Borromean windows of AABC and its parts, in soft-core wells

Particles move in the three-dimensional continuum at zero total momentum, with H = Σkᵢpᵢ² + gΣxᵢⱼ v(rᵢⱼ), p = −i∇ and v(r) = exp(−(r/0.5)²) − exp(−r²). Here k = ħ²/2m is 1/5 for A, 1 for B and 1/10 for C, and x is 0 for AA, 1 for AB, 0.25 for AC and 0.73 for BC. Like particles are bosons. For AAB, AAC, ABC and AABC, numbered as written, bound the critical g above which H has negative spectrum. Which can be bound while none of their parts is?

Bounds are rounded outwards (lower ones down, upper ones up), which can only narrow a proved window. The table's ratios come from the printed bounds, and are also rounded outwards.

Counting nodes at zero energy shows that p² + gv first binds at g₀ ∈ [3.3324, 3.3325]. So a pair binds at g₀(kᵢ + kⱼ)/x, which is in [3.998, 3.999] for AB, [3.998, 3.999] for AC and [5.021, 5.022] for BC.
If the kinetic energy T is at least Σaᵢⱼpᵢⱼ², with each pᵢⱼ conjugate to rᵢⱼ, then H ≥ 0 for g ≤ g₀ min(a/x). The naive shares (kᵢ + kⱼ)/(number of bodies − 1) drop each pair's overall motion, and Hall and Post's (kᵢ + kⱼ)(mᵢ + mⱼ)/Σm do not. Better still, take a simplex with squared edges Dᵢⱼ, put (Dⱼₗ − Dᵢₗ)/2Dᵢⱼ of each spectator's pₗ into pᵢⱼ, match T whenever pᵢ = −pⱼ and the rest vanish, and tune D until a is nearly proportional to x. Shares and their equations are exact rationals, used unrounded, and decimals of a/x are rounded down. In the other direction, a trial state has negative energy above g = ⟨T⟩/⟨−Σxv⟩.

AAB. For AB, the naive a/x = 3/5 gives 1.999, and Hall and Post's 0.6545 gives 2.181. Edges D₁₂ = 24 and D₁₃ = 26 give p₁₂ = (p₁ − p₂)/2 and p₁₃ = (p₁ − p₃)/2 + (1/26)p₂. Matching needs
a₁₂ + 0.4260 a₁₃ ≈ 0.4
(1/4) a₁₂ + 1.2899 a₁₃ ≈ 1.2
so T = 0.004 p₁₂² + 0.9295 (p₁₃² + p₂₃²). Now a/x ≥ 0.9295, and nothing binds up to 3.097. A Gaussian with ⟨r²⟩ ≈ (3.41, 3.67) has ⟨T⟩ ≤ 1.141 and ⟨Σxv⟩ ≤ −0.2557, so its energy is negative from g = 4.463.

AAC. For AC, the naive a/x = 3/5 gives 1.999, and Hall and Post's 9/10 gives 2.999. Edges D₁₂ = 43 and D₁₃ = 26 give p₁₂ = (p₁ − p₂)/2 and p₁₃ = (p₁ − p₃)/2 − (17/52)p₂. Matching needs
a₁₂ + 1.3676 a₁₃ ≈ 0.4
(1/4) a₁₂ + 1.0300 a₁₃ ≈ 0.3
so T ≈ 0.002472 p₁₂² + 0.2907 (p₁₃² + p₂₃²). Now a/x ≥ 1.162, and nothing binds up to 3.872. A Gaussian with ⟨r²⟩ ≈ (6.09, 3.67) has ⟨T⟩ ≤ 0.3569 and ⟨Σxv⟩ ≤ −0.06394, so its energy is negative from g = 5.582.

ABC. For AB, AC and BC, the naive a/x = (3/5, 3/5, 0.7534) gives 1.999, and Hall and Post's (9/20, 9/8, 1.035) gives only 1.499. Edges D₁₂ = 27, D₁₃ = 14 and D₂₃ = 27 give p₁₂ = (p₁ − p₂)/2 + (13/54)p₃, p₁₃ = (p₁ − p₃)/2 and p₂₃ = (p₂ − p₃)/2 − (13/54)p₁. Matching needs
a₁₂ + (1/4) a₁₃ + 0.5487 a₂₃ ≈ 1.2
0.0672 a₁₂ + a₁₃ + 0.0672 a₂₃ ≈ 0.3
0.5487 a₁₂ + (1/4) a₁₃ + a₂₃ ≈ 1.1
so T ≈ 0.8203 p₁₂² + 0.2046 p₁₃² + 0.5987 p₂₃². Now a/x ≥ (0.8203, 0.8184, 0.8201), and nothing binds up to 2.727. A Gaussian with ⟨r²⟩ ≈ (4.06, 2.45, 4.13) has ⟨T⟩ ≤ 0.9711 and ⟨Σxv⟩ ≤ −0.2447, so its energy is negative from g = 3.969.

AABC. For AB, AC and BC, the naive a/x = (2/5, 2/5, 0.5022) gives 1.332, and Hall and Post's (12/35, 6/7, 0.7893) gives only 1.142. Edges D₁₂ = 72, D₁₃ = 86, D₁₄ = 51 and D₃₄ = 77 give p₁₂ = (p₁ − p₂)/2, p₁₃ = (p₁ − p₃)/2 + (7/86)p₂ + (13/86)p₄, p₁₄ = (p₁ − p₄)/2 − (7/34)p₂ − (3/34)p₃ and p₃₄ = (p₃ − p₄)/2 − (5/22)(p₁ + p₂). Matching needs
a₁₂ + 0.3505 a₁₃ + 0.9965 a₁₄ ≈ 0.4
(1/4) a₁₂ + 1.3380 a₁₃ + 0.3599 a₁₄ + 0.5289 a₃₄ ≈ 1.2
(1/4) a₁₂ + 0.1266 a₁₃ + 1.0865 a₁₄ + 0.0744 a₃₄ ≈ 0.3
0.8480 a₁₃ + 0.3391 a₁₄ + a₃₄ ≈ 1.1
so T ≈ 0.004 p₁₂² + 0.6604 (p₁₃² + p₂₃²) + 0.1651 (p₁₄² + p₂₄²) + 0.484 p₃₄². Now a/x ≥ (0.6603, 0.6605, 0.6630), and nothing binds up to 2.200. A Gaussian with ⟨r²⟩ ≈ (3.65, 4.16, 2.68, 3.78) has ⟨T⟩ ≤ 1.285 and ⟨Σxv⟩ ≤ −0.4023, so its energy is negative from g = 3.195.

Sums of correlated Gaussians (their number and time in brackets) give upper bounds. The last column is the critical g relative to the g at which one of the cluster's pairs first binds, so it is at most 1.
cluster | critical g ≥ | ≤, small basis | ≤, large basis | ratio
AAB | 3.097 | 3.611 (8, 0.1 s) | 3.595 (32, 0.9 s) | [0.774, 0.900]
AAC | 3.872 | 4.056 (8, 0.08 s) | 3.999 (32, 0.5 s) | [0.968, 1.000]
ABC | 2.727 | 3.274 (8, 0.09 s) | 3.247 (32, 0.5 s) | [0.681, 0.813]
AABC | 2.200 | 2.766 (10, 0.1 s) | 2.754 (48, 4.1 s) | [0.550, 0.689]
AAB is bound with no bound part for 3.595 < g ≤ 3.998. For AAC no window below the pair's 3.998 is proved. ABC is bound with no bound part for 3.247 < g ≤ 3.998. AABC has negative spectrum before any pair does, but ABC is only excluded up to 2.727, so which of them binds first is undecided.